The best shape of cluster for the spinless t–V model on the face-centred cubic lattice at n = 1/2

Spinless fermions move on an infinite three-dimensional lattice. The bond vectors, in the lattice basis, are (1,0,0), (0,1,0), (0,0,1), (1,0,−1), (1,−1,0), (0,1,−1). Each site has twelve bonds.

  H = Σ_bonds [−t T_ij + V q_i q_j],

with T_ij = c†_i c_j + h.c. and q_i = n_i − ½. Here t = 1 and V = 4. There are n = 1/2 fermions per site, and e is the ground-state energy per site.

Which of these clusters of six sites gives the highest lower bound on e? Sites are named by position, so 100 is the site at (1,0,0).
  (a) 011 012 020 101 112 201
  (b) 011 012 021 101 201 210
  (c) 011 012 020 101 102 120
  (d) 011 012 111 120 121 201
  (e) 000 001 002 010 020 100
  (f) 011 012 020 021 101 110
  (g) 001 002 010 011 100 101
  (h) 011 012 021 101 110 111
  (i) 001 010 011 100 101 110

Bounds are rounded outwards (lower ones down, upper ones up), and a tiny safety margin can shift even round values. Gaps come from the printed numbers.

Averaging a ground state over the lattice's symmetries keeps its energy and gives equivalent terms equal means. So if a cluster operator h has the same total coefficient, for each type of term, as one cell of H − μ Σ q_i, then e = ⟨h⟩, which is at least the lowest level λ of h over all sectors of particle number. Each bound has its own best μ, and a cluster's means refer to a mixture of the lowest states of h with the right density. A cell has six bonds, so with the sites numbered as listed, equal weights are:
cluster | bonds | shape | weight of a bond | of a site
(a) | 12 13 14 25 46 | tree | 6/5 | 1/6
(b) | 12 13 14 23 45 56 | triangle, three dangling sites | 1 | 1/6
(c) | 12 13 14 25 36 45 | 4-ring, two dangling sites | 1 | 1/6
(d) | 12 13 23 34 35 36 45 | two triangles, one dangling site | 6/7 | 1/6
(e) | 12 14 16 23 24 26 45 46 | four triangles, two dangling sites | 3/4 | 1/6
(f) | 12 13 14 15 16 24 34 36 56 | four triangles | 2/3 | 1/6
(g) | 12 13 14 15 16 24 26 34 35 46 56 | seven triangles | 6/11 | 1/6
(h) | 12 13 14 15 16 23 26 36 45 46 56 | eight triangles | 6/11 | 1/6
(i) | 12 13 14 15 23 24 26 35 36 45 46 56 | eight triangles | 1/2 | 1/6

Upper bounds come from trial states. Uncorrelated sites, filled at random, have energy 0. A Hartree–Fock state in a doubled cell (densities that differ by up to 0.92 on equivalent sites) gives e ≤ −2.2942. Separate rods holding 11/18 of the bonds, in matrix-product states of bond dimension 50, give e ≤ −1.6556. A gap is the distance from a lower bound to −2.2942, relative to the energy 2.2942 gained over the uncorrelated sites.

Each bound is at its best μ. N lists the particle numbers in one optimal mixture, with uncertified probabilities.
cluster | equal weights | optimized weights | gap | N | seconds
(a) | −8.0861 | −7.1477 | 212% | 1 (0.023), 3 (0.954), 5 (0.023) | 0.1
(b) | −6.6806 | −5.0001 | 118% | 2 (0.135), 3 (0.726), 4 (0.127), 5 (0.008), others (0.004) | 0.1
(c) | −7.3067 | −6.9389 | 202% | 2 (0.027), 3 (0.946), 4 (0.027) | <0.1
(d) | −5.6007 | −4.3734 | 91% | 2 (0.28), 3 (0.57), 4 (0.01), 5 (0.14) | <0.1
(e) | −5.0790 | −3.8654 | 68% | 3 | 0.1
(f) | −4.9574 | −4.0308 | 76% | 2 (0.13), 3 (0.75), 4 (0.11), 5 (0.01) | <0.1
(g) | −4.1267 | −3.5355 | 54% | 2 (0.127), 3 (0.747), 4 (0.126) | <0.1
(h) | −3.7246 | −3.3555 | 46% | 2 (0.15), 3 (0.70), 4 (0.15) | <0.1
(i) | −3.5616 | −3.5616 | 55% | 3 | <0.1

Cluster (h) is best after optimization, while with equal weights (i) is best. More bonds do not settle it: (i) has 12, against 11 in (h). Reweighting helps (b) most, by 1.6805.

The weights of (a), at μ = 0, round to
  h = −3.16(T_12 + T_14)/2 − 1.95 T_13 − 0.89(T_25 + T_46)/2 + 19.79(q_1 q_2 + q_1 q_4)/2 + 4.6 q_1 q_3 − 0.39(q_2 q_5 + q_4 q_6)/2.
With 0, 1, 2, … fermions the lowest levels are about 6.00, −7.148, −7.133, −7.148, −7.133, −7.148, 6.00. The proved minimum gives e ≥ −7.1483. A separate certificate, not shown, has less rounded coefficients, and its own minimum over all particle numbers gives −7.1477.

The weights of (g), at μ = 2.19, round to
  h = −0.5 T_12 − 1.29(T_13 + T_15)/2 − 1.28(T_14 + T_16)/2 − 0.68(T_24 + T_26)/2 − 1.01(T_34 + T_56)/2 − 0.47 T_35 − 0.77 T_46 + 2.69 q_1 q_2 + 4.07(q_1 q_3 + q_1 q_5)/2 + 8.29(q_1 q_4 + q_1 q_6)/2 + 3.91(q_2 q_4 + q_2 q_6)/2 + 2.19(q_3 q_4 + q_5 q_6)/2 + 0.72 q_3 q_5 + 2.13 q_4 q_6 − 0.97 q_1 − 0.24 q_2 − 0.39(q_3 + q_5)/2 − 0.59(q_4 + q_6)/2.
The levels are about 7.09, −1.90, −3.538, −3.535, −3.541, −2.04, 4.90. The proved minimum gives e ≥ −3.5408. A separate certificate with less rounded coefficients gives −3.5355.

For (h), at μ = 0.66, h is the sum over rows of the coefficient times the average of the operators.
operators | equal share | mean at equal shares (uncertified) | optimized coefficient, rounded
T_ij, total −6:
  T_12, T_13, T_14, T_15, T_26, T_36, T_46, T_56 | 8/11 | 0.35 | −4.64
  T_16 | 1/11 | −0.50 | −0.65
  T_23, T_45 | 2/11 | 0.75 | −0.71
q_i q_j, total 24:
  q_1 q_2, q_1 q_3, q_1 q_4, q_1 q_5, q_2 q_6, q_3 q_6, q_4 q_6, q_5 q_6 | 8/11 | −0.06 | 16.02
  q_1 q_6 | 1/11 | 0.00 | 5.21
  q_2 q_3, q_4 q_5 | 2/11 | −0.13 | 2.77
q_i, total −0.66:
  q_1, q_6 | 1/3 | 0.25 | −0.55
  q_2, q_3, q_4, q_5 | 2/3 | −0.13 | −0.11
The levels are about 6.33, −1.74, −3.361, −3.362, −3.350, −1.32, 5.67. The proved minimum gives e ≥ −3.3619. A separate certificate with less rounded coefficients gives −3.3555. Equal weights let ⟨T_23⟩ exceed ⟨T_16⟩ by 1.25, and the optimum brings both to about 0.29.

The gap 1.0613 of (h) splits among the terms of H by the difference of their uncertified means:
term | coefficient per site | mean in the bound | in the best trial state | part of the gap
T_ij | −6 | 0.28699 | 0.08872 | 1.1896
q_i q_j | 24 | −0.06806 | −0.07341 | −0.1284
These approximate parts add up to 1.0612.

Two shapes can share H, each adding its own λ. Pairing (h) with (a), (b), (c), (d), (e), (f), (g) or (i) gains nothing at this precision.

Result: −3.3555 ≤ e ≤ −2.2942, a gap of 46%. The lower bound comes from the separate certificate for cluster (h).

With V set to zero, the optimized bounds become (a) −3.4642, (b) −3.0001, (c) −3.0001, (d) −2.6833, (e) −2.0001, (f) −2.6833, (g) −2.0001, (h) −2.0001 and (i) −2.0001, so now (e), (g), (h) and (i) tie for best.